LiH³⁺ along a magnetic field of 4.7e9 T

Nuclei of charges 3 and 1 are fixed on the z axis at −0.1 and 0.1, at distances r₁ and r₂ from the electron. In atomic units the nonrelativistic electron has H = ½(p + A)² − 10000 − 3/r₁ − 1/r₂, with A = 10000(−y, x, 0), so B = 20000, and the lowest Landau level is at 0. In the 3D continuum, enclose E, the second level with L_z = 0.

Bounds, including those on constants and percentages, are rounded outwards (lower ones down, upper ones up), as are the least and greatest depths. Gaps and percentages come from the printed numbers.

The Landau level n costs 20000n. Let Vₙ(z) be the attraction's element between levels 0 and n. A unit charge at the origin has V₀ = 100·g, with ζ = 100·|z| and g = √π exp(ζ²) erfc ζ. That peaks at √(10000π) ≤ 178, where (Vₙ/V₀)² = 1/4, 9/64 and 25/256 for n = 1, 2, 3, and falls as 1/|z| − 0.00005/|z|³. On n ≥ 1, a computed matrix norm gives 1/r ≤ 1.61n√B, so the attraction uses at most 4·1.61/√20000 ≤ 0.046 of those levels' cost. Completing the square on them puts E between the second levels of the 1D wells V₀ (of all the nuclei) and
  W = V₀ + Y/0.954,  Y = Σ Vₙχₙ over all n ≥ 1.
Freezing z gives χₙ = Vₙ/(20000n), and Schur's test allows the smoothed χₙ = (20000n + ½p_z²)⁻¹Vₙ. The table's Y is summed from unrounded Vₙ.
z | axial attraction | V₀ | V₁ | V₂ | frozen Y | smoothed Y
−0.1 | ∞ | 537 | 266 | 200 | 6.2 | 3.1
0 | 40.0 | 39.8 | 0.194 | 0.0028 | 1.9e-6 | 1.9e-6
0.1 | ∞ | 192 | 88.6 | 66 | 0.69 | 0.35
0.1025 | 415 | 151 | 51.8 | 32 | 0.18 | 0.14
0.105 | 215 | 124 | 31.9 | 17 | 0.060 | 0.064
0.11 | 114 | 90.1 | 13.7 | 5.0 | 0.010 | 0.014
0.12 | 63.6 | 58.9 | 3.72 | 0.72 | 7.1e-4 | 0.0011
0.15 | 32.0 | 31.6 | 0.368 | 0.018 | 6.8e-6 | 7.8e-6
0.3 | 12.5 | 12.5 | 0.00854 | 2.5e-5 | 3.6e-9 | 3.7e-9

The nodes of u″ = −q²u, q² = 2(depth + ε), count the levels below ε. Take ε = −49.5 with the frozen W's greatest depth in each step, and ε = −6.2 with V₀'s least. Start from u′/u = 5.69 and 3.52, for the depths 33.3 and 0 further left, and carry q and u′/u unrounded.
z | greatest | q | final u′/u | least | q | final u′/u
−0.2 to −0.14 | 77.3 | 7.46 | 1.55 | 33.1 | 7.33 | 0.0550
−0.14 to −0.11 | 233 | 19.2 | −10.3 | 76.9 | 11.9 | −4.37
−0.11 to −0.1 | 544 | 31.4 | −23.0 | 231 | 21.2 | −9.35
−0.1 to −0.07 | 544 | 31.4 | 7450 (after a node) | 100 | 13.7 | −21.8
−0.07 to 0.06 | 102 | 10.2 | 2.48 | 37.1 | 7.86 | 9.80 (after a node)
0.06 to 0.08 | 62 | 5.00 | 1.88 | 42.9 | 8.57 | 6.95
0.08 to 0.094 | 117 | 11.6 | −0.0231 | 61.8 | 10.5 | 4.90
0.094 to 0.1 | 193 | 16.9 | −1.75 | 115 | 14.8 | 3.49
0.1 to 0.106 | 193 | 16.9 | −3.52 | 115 | 14.8 | 2.13
0.106 to 0.115 | 116 | 11.5 | −4.87 | 70.9 | 11.4 | 0.946
0.115 to 0.13 | 71.1 | 6.57 | −5.96 | 44.7 | 8.77 | −0.213
0.13 to 0.17 | 44.8 | 3.07i | −7.32 | 25.2 | 6.16 | −1.78
0.17 to 0.24 | 25.3 | 6.96i | −7.97 | 15.9 | 4.40 | −3.65
Beyond 0.24 the depths 16 and 0 add a node if u′/u < −8.19 and −3.52. With 1 and 2 nodes, −49.5 ≤ E ≤ −6.2.

With fine steps, and χ₁ to χ_N smoothed and used in the trial f(z)(|0⟩ + Σχₙ|n⟩):
N | lower | upper | gap/binding | seconds
0 | −21.267 | −21.242 | 0.12% | 0.6
1 | −21.2630 | −21.2533 | 0.046% | 0.6
3 | −21.2620 | −21.2564 | 0.026% | 0.6
10 | −21.2616 | −21.2575 | 0.019% | 0.6
40 | −21.2615 | −21.2577 | 0.018% | 0.6
Relative gaps use the electron's binding energy at the best upper bound, 21.2577, or about 578 eV. The adiabatic approximation, which keeps V₀ alone, has its level between −21.2449 and −21.2423. So the fine steps account for a gap of at most 0.013%, and that approximation misses between 0.060% and 0.091% of the binding.

The adiabatic state has ⟨V₀⟩ ≈ 44.7, ⟨z⟩ ≈ 0.12 and √⟨z²⟩ ≈ 0.208 (uncertified), and rms distance from the axis √(2/20000) ≈ 0.0100.

At spacing R the nuclei repel with 3/R:
R | E from | to | total from | to
0.05 | −8.706 | −8.703 | 51.294 | 51.297
0.1 | −11.869 | −11.866 | 18.131 | 18.134
0.15 | −17.068 | −17.064 | 2.932 | 2.936
0.2 | −21.262 | −21.257 | −6.262 | −6.257
0.3 | −24.180 | −24.176 | −14.180 | −14.176
0.4 | −23.865 | −23.861 | −16.365 | −16.361
0.8 | −20.617 | −20.614 | −16.867 | −16.864
These points don't bracket a minimum. A lone Li²⁺ with L_z = 0 has its lowest level between −86.197 and −86.180, below every total here.